Bound states of a waveguide link with two leads

· · · · · · ↑ · ·
· · · · · A B · ·
· · · · · C D E F
· · · · · G H I ·
· · · · J K · · ·
· · · · L M · · ·
← N · O P · · · ·
· Q R S T · · · ·
· · U · · · · · ·

A to U are unit squares. Each arrow continues its row or column to infinity. With hard walls, bound the eigenvalues λₙ of −∇² below the continuum.

Bounds are rounded outwards (lower ones down, upper ones up). Gaps and binding energies come from the printed numbers.

The leads are 1 wide, so the continuum's edge is π² = 9.869604. Cutting off the leads and separating these pieces, with Neumann conditions on all sides that aren't entirely wall, can only lower any level that lies below the edge:

piece | size | hard on | levels/π²
AB | 2×1 | left, right | (1/2)² + 0 = 1/4; too high: 1 + 0 = 1
CDGH | 2×2 | left | (1/4)² + 0 = 1/16; (1/4)² + (1/2)² = 5/16; (3/4)² + 0 = 9/16; (3/4)² + (1/2)² = 13/16; too high: (1/4)² + 1 = 17/16
EI, NQ, RU | 1×2 | bottom, top | 0 + (1/2)² = 1/4; too high: 0 + 1 = 1
F | 1×1 | right, bottom, top | too high: (1/2)² + 1 = 5/4
JKLM | 2×2 | left, right | (1/2)² + 0 = 1/4; (1/2)² + (1/2)² = 1/2; too high: 1 + 0 = 1
OPST | 2×2 | right, bottom | (1/4)² + (1/4)² = 1/8; (1/4)² + (3/4)² = 5/8; (3/4)² + (1/4)² = 5/8; too high: (3/4)² + (3/4)² = 9/8

With 13 values below 1, at most 13 levels lie there. Hard walls around CDEGHI (3×2, with 13/36 and 25/36), JKLM (2×2, with 1/2) and OPST (2×2, with 1/2) prove at least four.

Cut each lead off. A hard wall at the cut raises the levels. A Robin wall with the coefficient κ = √(t − ε), where t is that lead's threshold, can only lower any level that lies below the energy ε. With ε at the edge, finite elements (Lehmann–Goerisch from below, Ritz from above) bracket the count:

lead kept, in widths | Robin levels ≥ | hard levels ≤ | count | time
0 | 2.587, 4.305, 4.641, 5.113, 6.336, 7.246, 8.463, 9.028, 9.726, 10.22 | 2.654, 4.307, 4.645, 5.455, 6.600, 7.649, 9.096, 10.10 | 7 to 9 | 1.0 s
1/2 | 2.623, 4.306, 4.643, 5.298, 6.443, 7.495, 8.771, 9.196, 9.798, 10.21 | 2.628, 4.307, 4.644, 5.333, 6.481, 7.560, 8.980, 9.672, 10.28 | 8 to 9 | 1.2 s
3/2 | 2.625, 4.306, 4.643, 5.315, 6.460, 7.527, 8.866, 9.298, 9.816, 10.20 | 2.626, 4.307, 4.644, 5.316, 6.463, 7.531, 8.896, 9.391, 10.03 | 8 to 9 | 1.1 s

Putting ε at each level gives the lower bounds below, and trial tails that decay at the rate κ give the upper ones. Binding is the edge minus the upper bound.

n | κ | lower | upper | binding/edge | gap/binding
1 | 2.691 | 2.62526 | 2.62528 | 73.4% | 0.00028%
2 | 2.358 | 4.30623 | 4.30638 | 56.4% | 0.0027%
3 | 2.285 | 4.64354 | 4.64360 | 53.0% | 0.0011%
4 | 2.133 | 5.31560 | 5.31564 | 46.1% | 0.00088%
5 | 1.845 | 6.46146 | 6.46158 | 34.5% | 0.0035%
6 | 1.529 | 7.52894 | 7.52922 | 23.7% | 0.012%
7 | 0.994 | 8.88082 | 8.88116 | 10.0% | 0.034%
8 | 0.7289 | 9.33722 | 9.33799 | 5.39% | 0.14%
9 | 0.145 | 9.84840 | 9.84854 | 0.21% | 0.66%

So exactly nine levels lie below the edge, and the hard walls miss one. The maps give the trial probabilities in percent (uncertified), with the sign of ψ, or ± where both signs matter.

n = 1, with under 1% in the leads:
 ·  ·  ·  ·  4  7  ·  ·
 ·  ·  ·  · 17 35  7 <1
 ·  ·  ·  ·  8 17  5  ·
 ·  ·  · <1 <1  ·  ·  ·
 ·  ·  · <1 <1  ·  ·  ·
<1  · <1 <1  ·  ·  ·  ·
<1 <1 <1 <1  ·  ·  ·  ·
 · <1  ·  ·  ·  ·  ·  ·

n = 2, with under 1% in the leads:
  ·   ·   ·   ·  <1  <1   ·   ·
  ·   ·   ·   ·  <1  <1  <1  <1
  ·   ·   ·   ·  <1  <1  <1   ·
  ·   ·   · +10 +12   ·   ·   ·
  ·   ·   · +16 +11   ·   ·   ·
 <1   · +12 +16   ·   ·   ·   ·
 <1  +1 +12 +10   ·   ·   ·   ·
  ·  <1   ·   ·   ·   ·   ·   ·

n = 3, with under 1% in the leads:
  ·   ·   ·   ·  <1  <1   ·   ·
  ·   ·   ·   ·  <1  <1  <1  <1
  ·   ·   ·   ·  +1  <1  <1   ·
  ·   ·   · +12 +15   ·   ·   ·
  ·   ·   · +11 +11   ·   ·   ·
 <1   · −12 −11   ·   ·   ·   ·
 <1  −1 −15 −11   ·   ·   ·   ·
  ·  <1   ·   ·   ·   ·   ·   ·

n = 4, with 1% in the leads:
  ·   ·   ·   · +16 +16   ·   ·
  ·   ·   ·   · +13 ±11 −15  <1
  ·   ·   ·   ·  <1 −13 −15   ·
  ·   ·   ·  <1  <1   ·   ·   ·
  ·   ·   ·  <1  <1   ·   ·   ·
 <1   ·  <1  <1   ·   ·   ·   ·
 <1  <1  <1  <1   ·   ·   ·   ·
  ·  <1   ·   ·   ·   ·   ·   ·

n = 5, with 1% in the leads:
  ·   ·   ·   ·  −4 −11   ·   ·
  ·   ·   ·   · +10  ±9 −13  −1
  ·   ·   ·   · +30 +11  −5   ·
  ·   ·   ·  <1  +2   ·   ·   ·
  ·   ·   ·  −2  −1   ·   ·   ·
 <1   ·  <1  <1   ·   ·   ·   ·
 <1  <1  <1  <1   ·   ·   ·   ·
  ·  <1   ·   ·   ·   ·   ·   ·

n = 6, with 2% in the leads:
  ·   ·   ·   ·  <1  <1   ·   ·
  ·   ·   ·   ·  <1  <1  <1  <1
  ·   ·   ·   ·  <1  <1  <1   ·
  ·   ·   ·  <1  <1   ·   ·   ·
  ·   ·   ·  −1  <1   ·   ·   ·
 +8   ·  ±1  −4   ·   ·   ·   ·
+22 +46  +7  −1   ·   ·   ·   ·
  ·  +8   ·   ·   ·   ·   ·   ·

n = 7, with 7% in the leads:
  ·   ·   ·   ·  −1  −2   ·   ·
  ·   ·   ·   ·  +1  +1  −1  <1
  ·   ·   ·   ·  −3  <1  <1   ·
  ·   ·   ·  −2 −13   ·   ·   ·
  ·   ·   · +15  ±2   ·   ·   ·
+14   ·  ±2 +14   ·   ·   ·   ·
 +9  ±2 −10  ±1   ·   ·   ·   ·
  ·  <1   ·   ·   ·   ·   ·   ·

n = 8, with 19% in the leads:
  ·   ·   ·   ·  +1  +5   ·   ·
  ·   ·   ·   ·  −2  −3  +1  <1
  ·   ·   ·   ·  +6  <1  +1   ·
  ·   ·   ·  ±1 +10   ·   ·   ·
  ·   ·   ·  −7  −1   ·   ·   ·
+20   ·  <1  ±1   ·   ·   ·   ·
 +5 −10  ±2  +2   ·   ·   ·   ·
  ·  −3   ·   ·   ·   ·   ·   ·

n = 9, with 60% in the leads:
 ·  ·  ·  · ±1 +9  ·  ·
 ·  ·  ·  · −4 −2 −2 −1
 ·  ·  ·  · +2 +6 +1  ·
 ·  ·  · −1 −1  ·  ·  ·
 ·  ·  · +2 <1  ·  ·  ·
−1  · <1 +3  ·  ·  ·  ·
<1 +1 −1 −1  ·  ·  ·  ·
 · +1  ·  ·  ·  ·  ·  ·